Bounds from closed walks for the attractive Hubbard model on the Lieb lattice at n = 1

Spin-½ electrons move on an infinite two-dimensional lattice with sites A, B and C in each cell. Each cell's bonds, with the far end's cell offset in brackets, are A–B, A–C, B–A(1,0), C–A(0,1). Coordination numbers are 4 for A, and 2 for B and C.

  H = −Σ_bonds t T_ij + Σ_sites U d_i,

with T_ij = Σ_σ (c†_iσ c_jσ + h.c.), n_i = n_i↑ + n_i↓ and d_i = n_i↑ n_i↓. Here t = 1 and U = −4. There is n = 1 electron per site, and e is the ground-state energy per site. What do closed walks prove about e and ⟨d⟩?

Bounds are rounded outwards (lower ones down, upper ones up). Gaps come from the printed bounds, as does the percentage after “at least”, which is rounded down.

The Langer–Mattis bound. The lattice is bipartite, with A on one side and B and C on the other, so averaging over particle–hole conjugation makes every ⟨n_iσ⟩ = ½. Then b_iσ = (2n_i,−σ − 1)c_iσ has {b, b†} = 1 and ⟨{c, b†}⟩ = 0, so c and b obey Pauli's principle as two orbitals would. Since d = (c†b + b†c)/4 + n_σ/2, H is quadratic in them apart from U/4 per site, and a level ε of the hopping matrix gives the block [[ε, −0.5], [−0.5, 0]] for each spin. Filling the negative levels gives
  e ≥ −1 − avg √(ε² + 1),
where avg is the mean over that matrix's spectrum. The Fermi sea in a staggered potential ±Δ, averaged over its sign, has ⟨d_i⟩ = ¼ + m_i², m_i being its staggered shift of ⟨n_i↑⟩. With |U|m² ≥ 2Δm − Δ²/|U|,
  e ≤ −1 + Δ²/4 − avg √(ε² + Δ²).

At wave vector k the levels solve ε³ − (4 + 2 cos k₁ + 2 cos k₂)ε = 0. Let w count the walks of j steps to each site. Then Σw², averaged over the start, is M_2j = avg ε^2j.
  From A, by j:
    1: 1 on B(−1,0), C(0,−1), B, C. Σw² = 4.
    2: 4 on A; 1 on A(−1,0), A(0,−1), A(0,1), A(1,0). Σw² = 20.
    3: 5 on B(−1,0), C(0,−1), B, C; 1 on B(−2,0), B(−1,−1), C(−1,−1), C(−1,0), B(−1,1), C(0,−2), B(0,−1), B(0,1), C(0,1), C(1,−1), B(1,0), C(1,0). Σw² = 112.
    4: 20 on A; 8 on A(−1,0), A(0,−1), A(0,1), A(1,0); 2 on A(−1,−1), A(−1,1), A(1,−1), A(1,1); 1 on A(−2,0), A(0,−2), A(0,2), A(2,0). Σw² = 676.
    5: 28 on 4 sites; 10 on 8 sites; 9 on 4 sites; 2 on 8 sites; 1 on 12 sites. Σw² = 4304.
    6: 112 on A; 57 on 4 sites; 24 on 4 sites; 12 on 4 sites; 3 on 8 sites; 1 on 4 sites. Σw² = 28496.
  From B (and likewise C), by j:
    1: 1 on A, A(1,0). Σw² = 2.
    2: 2 on B; 1 on B(−1,0), C(0,−1), C, C(1,−1), B(1,0), C(1,0). Σw² = 10.
    3: 5 on A, A(1,0); 1 on A(−1,0), A(0,−1), A(0,1), A(1,−1), A(1,1), A(2,0). Σw² = 56.
    4: 10 on B; 6 on 6 sites; 2 on B(0,−1), B(0,1); 1 on 14 sites. Σw² = 338.
    5: 28 on A, A(1,0); 10 on A(0,−1), A(0,1), A(1,−1), A(1,1); 9 on A(−1,0), A(2,0); 2 on A(−1,−1), A(−1,1), A(2,−1), A(2,1); 1 on A(−2,0), A(0,−2), A(0,2), A(1,−2), A(1,2), A(3,0). Σw² = 2152.
    6: 56 on B; 38 on 4 sites; 37 on B(−1,0), B(1,0); 20 on B(0,−1), B(0,1); 12 on 4 sites; 11 on 8 sites; 10 on B(−2,0), B(2,0); 2 on 10 sites; 1 on 14 sites. Σw² = 14248.
So M_2 = (4 + 2 × 2)/3 = 8/3, M_4 = (20 + 2 × 10)/3 = 40/3, M_6 = (112 + 2 × 56)/3 = 224/3, M_8 = (676 + 2 × 338)/3 = 1352/3, M_10 = 8608/3 and M_12 = 56992/3.

In x = ε², the square root has negative even derivatives and positive odd ones. So Gauss's quadrature overestimates its mean, and Radau's, with an extra node at x = 0, underestimates it.
  One Gauss node, at M_2: e ≥ −1 − √(8/3 + 1) ≥ −2.9149.
  One Radau node, at M_4/M_2 = 5 with weight M_2²/M_4 = 8/15, and Δ = 1.5: −1 + 0.5625 − (7/15) × 1.5 − (8/15)√(5 + 2.25) gives e ≤ −2.5735.
More nodes are zeros of the orthogonal polynomials P_(j+1) = εP_j − a_j P_(j−1), with a_j = 8/3, 7/3, 9/7, 71/21, 245/213, 6987/2485. Each sum is of weight × square root, and its bound is certified from unrounded values.
  Gauss, to M_6: 7x² − 44x + 24 = 0 at 0.60337 and 5.68234; 0.59376 × 1.26624 + 0.40624 × 2.58502 ≈ 1.80198, so e ≥ −2.8020.
  Radau, to M_8, Δ = 1.5: 3x² − 29x + 61 = 0 at 3.09328 and 6.57338; 0.38798 × 1.50000 + 0.38975 × 2.31155 + 0.22227 × 2.97042 ≈ 2.14313, so e ≤ −2.5806.
  Gauss, to M_10: 71x³ − 768x² + 1957x − 280 = 0 at 0.15202, 3.75358 and 6.91130; 0.44511 × 1.07332 + 0.39142 × 2.18027 + 0.16347 × 2.81270 ≈ 1.79094, so e ≥ −2.7910.
  Radau, to M_12, Δ = 1.5: 35x³ − 477x² + 1916x − 2139 = 0 at 1.86049, 4.55231 and 7.21576; 0.36294 × 1.50000 + 0.19966 × 2.02743 + 0.32326 × 2.60812 + 0.11414 × 3.07665 ≈ 2.14348, so e ≤ −2.5809.
Walks of 16 steps give −2.7899 ≤ e ≤ −2.5810, and of 24 or 32 steps give −2.7897 ≤ e ≤ −2.5810, in <0.1 s. By Radau's rule the lower formula is at most −2.7896.

Anderson's bound instead spreads one cell of H − μN over equivalent terms of an operator h on the sites A01 B01 C10 A11 B11 C11, numbered from 1, and takes its lowest level over all particle numbers. Sites are named by position, so B10 is site B of cell (1,0). The best weights, at μ = −2, round to
  h = −0.34 T_12 − 1.25 T_24 − 2.41(T_34 + T_45 + T_46)/3 + 0.26 d_1 − 4.26 d_4 − 5.34 d_2 − 2.66(d_3 + d_5 + d_6)/3 − 0.13 n_1 + 2.13 n_4 + 2.67 n_2 + 1.33(n_3 + n_5 + n_6)/3.
With 0, 1, 2, … electrons the lowest levels are about 0.00, −0.49, −2.13, −2.304, −2.301, −2.304, −2.301, −2.304, −2.301, −2.304, −2.13, −0.49, 0.00. The proved minimum gives e ≥ [−2.3044 − 2 × 3]/3 ≥ −2.7682. A separate certificate, not shown, has less rounded coefficients, and its own minimum over all particle numbers gives −2.7674.
Below, U varies, and the best bounds' gap is relative to U/2 minus the upper bound.
U | Langer–Mattis | cluster | upper bound | gap
−1 | −1.6241 | −1.6638 | −1.5623 | 5.8%
−2 | −1.9933 | −2.0147 | −1.8685 | 14%
−4 | −2.7897 | −2.7674 | −2.5810 | 32%
−8 | −4.5369 | −4.4588 | −4.3215 | 43%
−16 | −8.3111 | −8.2314 | −8.1650 | 40%
The cluster is better at U = −4, −8 and −16. At large |U| the two formulas tend to U/2 − (16/3)/|U| and U/2 − (8/3)/|U|.

At U = −4, a BCS state (on-site pair amplitudes up to 0.40) improves the upper bound to −2.5890, so at least 3% of the gap between the two 32-step bounds lies on the upper side. Thus −2.7674 ≤ e ≤ −2.5890. The lower bound comes from the separate certificate for the cluster. Since e is concave in U with slope ⟨d⟩, the chord to U = 0 gives ⟨d⟩ ≥ (−1.2951 + 2.5890)/4 ≥ 0.323, and that to U = −8 gives ⟨d⟩ ≤ (−2.5890 + 4.4588)/4 ≤ 0.468. The bound −1.2951 at U = 0 is from the same Gauss rule. Uncertified, the lower formula's slope is 0.414, and the best trial state has 0.388.